Testing second-order perturbation theory for a quartic single well

(a) A particle on the line has H = −d²/dx² + V with V = x⁴/20 + x² + 2x (ħ²/2m = 1). E₀ is its lowest energy. Let C be the energy through second order in P = x⁴/20 + 2x. First order is too high and the second-order term is negative, which suggests E₀ ≥ C. Prove or refute this.
(b) As in (a), with V = x⁴/10 + x² + 2x and P = x⁴/10 + 2x.
(c) As in (a), with V = x⁴/3 + x² + 2x and P = x⁴/3 + 2x.

Bounds are rounded outwards (lower ones down, upper ones up), and in the proof C is rounded towards E₀. Gaps and percentages come from the rounded numbers as printed.

(a) Without P the state is φ = e^(−x²/2), at energy 1. Averaging over the normalized φ², x is Gaussian with mean 0 and variance 1/2, so ⟨x⟩ = 0, ⟨x²⟩ = 1/2, ⟨x³⟩ = 0, ⟨x⁴⟩ = 3/4, ⟨x⁵⟩ = 0, ⟨x⁶⟩ = 15/8 and ⟨x⁸⟩ = 105/16. Then the first order is ⟨x⁴/20 + 2x⟩ = 3/80. The correction gφ solves −g″ + 2xg′ = −x⁴/20 − 2x + 3/80, and matching powers gives g = −x⁴/160 − 3x²/160 − x. The second order is
  ⟨g(P − 3/80)⟩ = ⟨−x⁸/3200 − 3x⁶/3200 − x⁵/16 + 3x⁴/12800 − 3x³/80 − 25591x²/12800 + 3x/80⟩ = −21/10240 − 9/5120 + 9/51200 − 25591/25600 = −6421/6400
so C = 1 + 3/80 − 6421/6400 = 219/6400 < 0.0343.

For real W(x), integrating ‖ψ′ + Wψ‖² by parts gives H = A†A + U, with A = d/dx + W and U = V + W′ − W². As A†A ≥ 0, E₀ ≥ inf U, and a number lies under U if the difference can be written with no negative term. With W = bx + a, U = x⁴/20 + (1 − b²)x² + (2 − 2ab)x + b − a², and inf U is largest near a = 0.942 and b = 1.06. For W = 13x/12 + 11/12,
  W′ = 13/12 and W² = 169x²/144 + 143x/72 + 121/144
  U = x⁴/20 − 25x²/144 + x/72 + 35/144
  U − 1/15 = x⁴/20 − 25x²/144 + x/72 + 127/720 = (1/20)(x² − 11/6)² + (7/720)(x + 5/7)² + 17/5040 ≥ 0
so E₀ ≥ 1/15 > 0.0666. That exceeds C, so the claim is true here.

Upper bound. The mean energy of any trial state is at least E₀. Take ψ = φ = e^(−3(x + 5/6)²/5), so that ψ′/φ = −6x/5 − 1. Averaging over the normalized φ², x is Gaussian with mean −5/6 and variance 5/12, so ⟨x⟩ = −5/6, ⟨x²⟩ = 10/9 and ⟨x⁴⟩ = 1775/648. Then
  kinetic = ⟨36x²/25 + 12x/5 + 1⟩ = 8/5 − 2 + 1 = 3/5
  potential = ⟨x⁴/20 + x² + 2x⟩ = 355/2592 + 10/9 − 5/3 = −1085/2592
and E₀ ≤ 3/5 − 1085/2592 = 2351/12960 < 0.1815.

So 0.0666 ≤ E₀ ≤ 0.1815, a gap of 10% of the zero-point energy (1.14). Numerically (uncertified) E₀ ≈ 0.17860. On the same scale the lower bound misses it by 9.8%, and the upper by 0.25%. C ≈ 0.03422 lies below the numerical E₀ by 13% of that scale.

(b) Without P the state is φ = e^(−x²/2), at energy 1. Averaging over the normalized φ², x is Gaussian with mean 0 and variance 1/2, so ⟨x⟩ = 0, ⟨x²⟩ = 1/2, ⟨x³⟩ = 0, ⟨x⁴⟩ = 3/4, ⟨x⁵⟩ = 0, ⟨x⁶⟩ = 15/8 and ⟨x⁸⟩ = 105/16. Then the first order is ⟨x⁴/10 + 2x⟩ = 3/40. The correction gφ solves −g″ + 2xg′ = −x⁴/10 − 2x + 3/40, and matching powers gives g = −x⁴/80 − 3x²/80 − x. The second order is
  ⟨g(P − 3/40)⟩ = ⟨−x⁸/800 − 3x⁶/800 − x⁵/8 + 3x⁴/3200 − 3x³/40 − 6391x²/3200 + 3x/40⟩ = −21/2560 − 9/1280 + 9/12800 − 6391/6400 = −1621/1600
so C = 1 + 3/40 − 1621/1600 = 99/1600 < 0.062.

With W = bx + a, U = x⁴/10 + (1 − b²)x² + (2 − 2ab)x + b − a², and inf U is largest near a = 0.904 and b = 1.11. For W = 9x/8 + 7/8,
  W′ = 9/8 and W² = 81x²/64 + 63x/32 + 49/64
  U = x⁴/10 − 17x²/64 + x/32 + 23/64
  U − 1/8 = x⁴/10 − 17x²/64 + x/32 + 15/64 = (1/10)(x² − 3/2)² + (5/192)(x + 3/5)² + x²/120 ≥ 0
so E₀ ≥ 1/8 = 0.125. That exceeds C, so the claim is true here.

Upper bound. Take ψ = φ = e^(−3(x + 3/4)²/5), so that ψ′/φ = −6x/5 − 9/10. Averaging over the normalized φ², x is Gaussian with mean −3/4 and variance 5/12, so ⟨x⟩ = −3/4, ⟨x²⟩ = 47/48 and ⟨x⁴⟩ = 1723/768. Then
  kinetic = ⟨36x²/25 + 54x/25 + 81/100⟩ = 141/100 − 81/50 + 81/100 = 3/5
  potential = ⟨x⁴/10 + x² + 2x⟩ = 1723/7680 + 47/48 − 3/2 = −759/2560
and E₀ ≤ 3/5 − 759/2560 = 777/2560 < 0.304.

So 0.125 ≤ E₀ ≤ 0.304, a gap of 15% of the zero-point energy (1.22). Numerically (uncertified) E₀ ≈ 0.2975. On the same scale the lower bound misses it by 14%, and the upper by 0.53%. C ≈ 0.0619 lies below the numerical E₀ by 19% of that scale.

(c) Without P the state is φ = e^(−x²/2), at energy 1. Averaging over the normalized φ², x is Gaussian with mean 0 and variance 1/2, so ⟨x⟩ = 0, ⟨x²⟩ = 1/2, ⟨x³⟩ = 0, ⟨x⁴⟩ = 3/4, ⟨x⁵⟩ = 0, ⟨x⁶⟩ = 15/8 and ⟨x⁸⟩ = 105/16. Then the first order is ⟨x⁴/3 + 2x⟩ = 1/4. The correction gφ solves −g″ + 2xg′ = −x⁴/3 − 2x + 1/4, and matching powers gives g = −x⁴/24 − x²/8 − x. The second order is
  ⟨g(P − 1/4)⟩ = ⟨−x⁸/72 − x⁶/24 − 5x⁵/12 + x⁴/96 − x³/4 − 63x²/32 + x/4⟩ = −35/384 − 5/64 + 1/128 − 63/64 = −55/48
so C = 1 + 1/4 − 55/48 = 5/48 < 0.105.

With W = bx + a, U = x⁴/3 + (1 − b²)x² + (2 − 2ab)x + b − a², and inf U is largest near a = 0.804 and b = 1.24. For W = 5x/4 + 3/4,
  W′ = 5/4 and W² = 25x²/16 + 15x/8 + 9/16
  U = x⁴/3 − 9x²/16 + x/8 + 11/16
  U − 5/16 = x⁴/3 − 9x²/16 + x/8 + 3/8 = (1/3)(x² − 1)² + (5/48)(x + 3/5)² + 1/240 ≥ 0
so E₀ ≥ 5/16 > 0.312. That exceeds C, so the claim is true here.

Upper bound. Take ψ = φ = e^(−3(x + 1/2)²/4), so that ψ′/φ = −3x/2 − 3/4. Averaging over the normalized φ², x is Gaussian with mean −1/2 and variance 1/3, so ⟨x⟩ = −1/2, ⟨x²⟩ = 7/12 and ⟨x⁴⟩ = 43/48. Then
  kinetic = ⟨9x²/4 + 9x/4 + 9/16⟩ = 21/16 − 9/8 + 9/16 = 3/4
  potential = ⟨x⁴/3 + x² + 2x⟩ = 43/144 + 7/12 − 1 = −17/144
and E₀ ≤ 3/4 − 17/144 = 91/144 < 0.632.

So 0.312 ≤ E₀ ≤ 0.632, a gap of 22% of the zero-point energy (1.45). Numerically (uncertified) E₀ ≈ 0.6160. On the same scale the lower bound misses it by 21%, and the upper by 1.1%. C ≈ 0.1042 lies below the numerical E₀ by 35% of that scale.